One electron on the bare nuclei of CH₄FN (SMILES NCF)

The 7 nuclei of CH₄FN are fixed by this idealized Z-matrix, in bohr and degrees:
N1
C2 N1 2.75
F3 C2 2.55 N1 106
H4 N1 1.95 C2 107 F3 55
H5 N1 1.95 C2 107 F3 −55
H6 C2 2.05 N1 112 H4 175
H7 C2 2.05 N1 112 H4 −65
One nonrelativistic electron in ℝ³ has H = −½Δ − Σ Zᵢ/rᵢ in atomic units. We enclose the deepest levels of this ion, CH₄FN²⁵⁺.

Bounds are rounded outwards (lower ones down, upper ones up). Percentages come from the printed numbers.

Near a nucleus Z, the other 6 attract by Φ + U₁ + U₂ + …, where the multipole Uₗ has the angular mean square (Mₗrˡ)²/(2l+1), so M₁ is the field. Its 1s level should be near e = −Z²/2 − Φ. Distances are shown rounded, but all sums use them unrounded.
N1: Φ = 6/2.75 + 9/4.23 + 2×1/1.95 + 2×1/3.999 ≈ 5.833, so e ≈ −30.333. The fields, 0.79 from C2, 0.50 from F3, 0.26 from H4, 0.26 from H5 and 2 more, combine to M₁ = 1.28; M₂ = 0.271 and M₃ = 0.189.
C2: Φ = 7/2.75 + 9/2.55 + 2×1/3.81 + 2×1/2.05 ≈ 7.576, so e ≈ −25.576. The fields, 1.4 from F3, 0.93 from N1, 0.24 from H6, 0.24 from H7 and 2 more, combine to M₁ = 1.25; M₂ = 0.391 and M₃ = 0.347.
F3: Φ = 7/4.23 + 6/2.55 + 2×1/4.52 + 2×1/3.78 ≈ 4.978, so e ≈ −45.478. The fields, 0.92 from C2, 0.39 from N1, 0.070 from H6, 0.070 from H7 and 2 more, combine to M₁ = 1.43; M₂ = 0.430 and M₃ = 0.145.

Cutting space into disjoint balls and their exterior, with Neumann conditions, lowers every level. For a nucleus alone in a ball of radius d, the slopes of hydrogen's regular s and p solutions at Zd give floors, in units of Z²: F (d = 1.2) has its first two levels above −0.501×81 and −0.136×81; N (d = 0.8) has its first two levels above −0.503×49 and −0.181×49; C (d = 0.9) has its first two levels above −0.504×36 and −0.183×36; H (d = 0.6) has no level under −2.557. In F3's ball the others attract by at most Σ Z/(distance − 1.2) ≈ 7/3.03 + 6/1.35 + 2×1/3.32 + 2×1/2.58, which rounds up to 8.2. The exterior's potential is harmonic, so it is lowest on some ball's surface. For each ball, here are that attraction, the floors under its first two levels, and the floor under the potential on its surface.
ball | others | first | second | surface
N1 | 8.1 | −32.8 | −17.0 | −16.9
C2 | 11.7 | −29.9 | −18.3 | −18.4
F3 | 8.2 | −48.8 | −19.3 | −15.7
H4 (the worst H) | 10.3 | −12.9 | – | −12.0
So at most 3 levels lie under ρ = −19.3, set by F3's second level, and the ground energy is at least −48.8, against −338 for the united atom.

With that count, Temple's lower bound lies about σ²/(−19.3 − e) under the energy of a trial function with variance σ². A plain 1s has σ² ≈ M₁²/Z² + 9M₂²/2Z⁴ + 45M₃²/Z⁶. The factor 1 + Σ Uₗ(1/(lZ²) + r/((l+1)Z)), over l ≤ L, cancels those multipoles and gains about 9M₁²/4Z⁴ + 15M₂²/2Z⁶ + 525M₃²/8Z⁸.
N1: σ² ≈ 1.28²/49 + 0.271²/534 + 0.189²/2614 ≈ 0.034, and with every remainder bounded it is at most 0.034, costing 0.034/11.0 = 0.0031. Polarizing gains 0.0015 + 4.7×10⁻⁶ + 4.1×10⁻⁷, and leaves σ² ≤ 0.00023, 4.0×10⁻⁵, 2.3×10⁻⁵ for L = 1, 2, 3.
C2: σ² ≈ 1.25²/36 + 0.391²/288 + 0.347²/1037 ≈ 0.044, and with every remainder bounded it is at most 0.045, costing 0.045/6.28 = 0.0072. Polarizing gains 0.0027 + 2.5×10⁻⁵ + 4.7×10⁻⁶, and leaves σ² ≤ 0.00089, 0.00025, 9.5×10⁻⁵ for L = 1, 2, 3.
F3: σ² ≈ 1.43²/81 + 0.430²/1458 + 0.145²/11810 ≈ 0.025, and with every remainder bounded it is at most 0.026, costing 0.026/26.2 = 0.00099. Polarizing gains 0.00070 + 2.6×10⁻⁶ + 3.2×10⁻⁸, and leaves σ² ≤ 0.00017, 6.3×10⁻⁶, 3.9×10⁻⁶ for L = 1, 2, 3.

Lehmann's method treats the 3 functions together: if (H−λ)(H−ρ) is negative on the span of m of them, m levels lie between λ and ρ. Terms between sites are bounded by Cauchy–Schwarz. This and Ritz's upper bounds take 0.4 s of interval arithmetic. The table has each level's enclosure without polarization, its widths before rounding as L grows, and the best enclosure.
level | near | L=0 | widths at L=1, 2, 3 | best | width/Φ
1 | F3 | [−45.47870, −45.47772] | 6×10⁻⁶, 2×10⁻⁷, 1×10⁻⁷ | [−45.4784299, −45.4784296] | 6×10⁻⁶%
2 | N1 | [−30.3362, −30.3330] | 2×10⁻⁵, 3×10⁻⁶, 2×10⁻⁶ | [−30.334597, −30.334594] | 5×10⁻⁵%
3 | C2 | [−25.5828, −25.5756] | 0.0001, 4×10⁻⁵, 1×10⁻⁵ | [−25.57845, −25.57842] | 0.0004%

To more digits C2's e is in [−25.5756894, −25.5756893], so level 3 lies between 0.00273 and 0.00277 below it. The balls' −48.8 was 7.3% too low.